Handy–Bessis bounds for the well 0.5x⁶ + 0.25x³ + 0.5x²

A particle on the whole line has H = p² + V, with V = 0.5x⁶ + 0.25x³ + 0.5x² and ħ = 2m = 1. Bound the lowest level, E₀.

Bounds, including derived ones, are rounded outwards (lower ones down, upper ones up). Widths come from the printed numbers.

The lowest state has no node, so μₜ = ∫xᵗψ dx are the moments of a positive measure. For a test function h, (H − E)h = R with
  R = −h″ + (0.5x⁶ + 0.25x³ + 0.5x² − E)h.
At E = E₀, ∫Rψ dx = 0. Taking h = xᵗ gives
  0.5μₜ₊₆ + 0.25μₜ₊₃ + 0.5μₜ₊₂ − Eμₜ − t(t − 1)μₜ₋₂ = 0
With μ₀ = 1, in terms of E, μ₁, μ₂, μ₃, μ₄ and μ₅,
  μ₆ = 2E − μ₂ − 0.5μ₃
  μ₇ = 2Eμ₁ − μ₃ − 0.5μ₄
  μ₈ = 4 + 2Eμ₂ − μ₄ − 0.5μ₅
  μ₉ = −E + 12μ₁ + 0.5μ₂ + 0.25μ₃ + 2Eμ₃ − μ₅

Their Hankel matrix must be positive. For instance,
  μ₄μ₆ − μ₅² = 2Eμ₄ − μ₂μ₄ − 0.5μ₃μ₄ − μ₅² ≥ 0
  μ₆μ₈ − μ₇² = 8E − 4μ₂ + 4E²μ₂ − 2μ₃ − 2Eμ₄ − Eμ₅ − 4E²μ₁² + 4Eμ₁μ₃ + 2Eμ₁μ₄ − 2Eμ₂² − Eμ₂μ₃ + μ₂μ₄ + 0.5μ₂μ₅ − μ₃² − 0.5μ₃μ₄ + 0.25μ₃μ₅ − 0.25μ₄² ≥ 0
Where that fails, some h has R > 0, which the integral above forbids at E₀. At E = 1,
  h = x⁴ + 0.2x³ − 7x² − 0.6x + 13.8
  h″ = 12x² + 1.2x − 14
  R = 0.5x¹⁰ + 0.1x⁹ − 3.5x⁸ − 0.05x⁷ + 7.45x⁶ − 1.65x⁵ − 4.65x⁴ + 2.95x³ + 1.9x² − 0.6x + 0.2
R is positive, with minimum 0.16 at x ≈ 0.130. As h > 0 too, the local energy E + R/h exceeds E, and E₀ > 1 (Barta).
At E = 1.27,
  h = x⁶ − 15x⁴ − x³ + 76x² + 4x − 121
  h″ = 30x⁴ − 180x² − 6x + 152
  R = 0.5x¹² − 7.5x¹⁰ − 0.25x⁹ + 38.5x⁸ − 1.75x⁷ − 69.52x⁶ + 18.5x⁵ + 28.05x⁴ − 26.98x³ + 22.98x² + 0.92x + 1.67
R is positive, with minimum 1.7 at x ≈ −0.0193. Here h changes sign at x ≈ −1.79 and 1.71. Kept only where h < 0, so that hR < 0, the test function is a trial state of energy below E, so E₀ < 1.27.
At E = 1.17,
  h = x⁸ + x⁷ − 2x⁶ − 4x⁵ − 76x⁴ − 8.6x³ + 482x² + 37x − 828.3
  h″ = 56x⁶ + 42x⁵ − 60x⁴ − 80x³ − 912x² − 51.6x + 964
  R = 0.5x¹⁴ + 0.5x¹³ − x¹² − 1.75x¹¹ − 37.25x¹⁰ − 4.3x⁹ + 237.83x⁸ − 3.67x⁷ − 507.96x⁶ + 78.88x⁵ + 399.17x⁴ − 98.513x³ − 66.09x² + 8.31x + 5.111
R is positive, with minimum 0.46 at x ≈ 0.445. Here h changes sign at x ≈ −1.93 and 1.91, so E₀ < 1.17.
The table has the best bounds found as more moments are used, each with an exactly checked h. Diagonalization guides the search for E. The interval's width is relative to the first excitation energy, E₁ − E₀ ≈ 2.92.

moments up to | matrix size | E₀ | width | seconds
x⁶ | 4 | ≥ −0.1 | — | 0.01
x⁸ | 5 | ≥ −0.1 | — | 0.01
x¹⁰ | 6 | ≥ 1.05 | — | 0.02
x¹² | 7 | [1.05, 1.23] | 0.062 | 0.02
x¹⁴ | 8 | [1.05, 1.162] | 0.038 | 0.02
x¹⁶ | 9 | [1.105, 1.157] | 0.018 | 0.03
x²⁰ | 11 | [1.121, 1.1341] | 0.0045 | 0.04
x²⁴ | 13 | [1.13198, 1.1333] | 4.5×10⁻⁴ | 0.07
x²⁸ | 15 | [1.13229, 1.13245] | 5.5×10⁻⁵ | 0.1
x³² | 17 | [1.132356, 1.1323826] | 9.1×10⁻⁶ | 0.1
x⁴⁰ | 21 | [1.13237814, 1.13237854] | 1.4×10⁻⁷ | 0.3

Any positive factor may multiply both the measure and the test function, which changes the recursion. With moments up to x¹², and factors scaled to the diagonalized state's size:

factor | E₀ | width
exp(−0.3x²) | [1.088, 1.33] | 0.083
exp(−0.8x²) | [1.00, 1.182] | 0.062
exp(−2x²) | [0.94, 1.52] | 0.20
exp(−0.2x⁴) | ≤ 2.2 | —
exp(−0.4x⁴) | ≤ 1.44 | —
exp(−x⁴) | ≤ 1.7 | —

None of these factors narrows the interval.

Perturbation theory about the oscillator 2.56x², whose lowest state is exp(−0.8x²), multiplies that state by 1 + h₁ + h₂ + …, with
  h₁ = (−12000x + 50979x² − 6400x³ − 15000x⁴ − 6400x⁶)/245760
Its partial sums, of the terms as rounded, compare with the best bounds on E₀ as follows.

order | energy term | sum | (sum − nearer bound)/(E₁ − E₀)
0 and 1 | 48543/40960 ≈ 1.1851 | 1.1851 | 0.018
2 | ≈ −0.1141 | 1.0710 | −0.021
3 | ≈ 0.3776 | 1.4486 | 0.11
4 | ≈ −2.8359 | −1.3873 | −0.86
5 | ≈ 32.5705 | 31.1832 | 10

Let E* be the lowest level for V = 0.5x⁶ + 0.125x³ + 0.5x². With test functions h,
  R = −h″ + (0.5x⁶ + 0.125x³ + 0.5x² − E)h
  0.5μₜ₊₆ + 0.125μₜ₊₃ + 0.5μₜ₊₂ − Eμₜ − t(t − 1)μₜ₋₂ = 0
  μ₆ = 2E − μ₂ − 0.25μ₃
  μ₇ = 2Eμ₁ − μ₃ − 0.25μ₄
  μ₈ = 4 + 2Eμ₂ − μ₄ − 0.25μ₅
At E = 1.04,
  h = x⁴ + 0.1x³ − 6.6x² − 0.3x + 12.6
  h″ = 12x² + 0.6x − 13.2
  R = 0.5x¹⁰ + 0.05x⁹ − 3.3x⁸ − 0.025x⁷ + 6.8125x⁶ − 0.775x⁵ − 4.3775x⁴ + 1.321x³ + 1.164x² − 0.288x + 0.096
R is positive, with minimum 0.080 at x ≈ 0.113. Also h > 0, so E* > 1.04.
At E = 1.27,
  h = x⁶ − 15x⁴ + 76x² + 2x − 121
  h″ = 30x⁴ − 180x² + 152
  R = 0.5x¹² − 7.5x¹⁰ + 0.125x⁹ + 38.5x⁸ − 0.875x⁷ − 69.27x⁶ + 9.5x⁵ + 27.3x⁴ − 14.125x³ + 22.98x² − 2.54x + 1.67
R is positive, with minimum 1.6 at x ≈ 0.0579. Here h changes sign at x ≈ −1.86 and 1.68, so E* < 1.27.
Moments up to x⁴⁰ put E* in [1.13689379, 1.13689416], and E* − E₀ in [0.00451525, 0.00451602].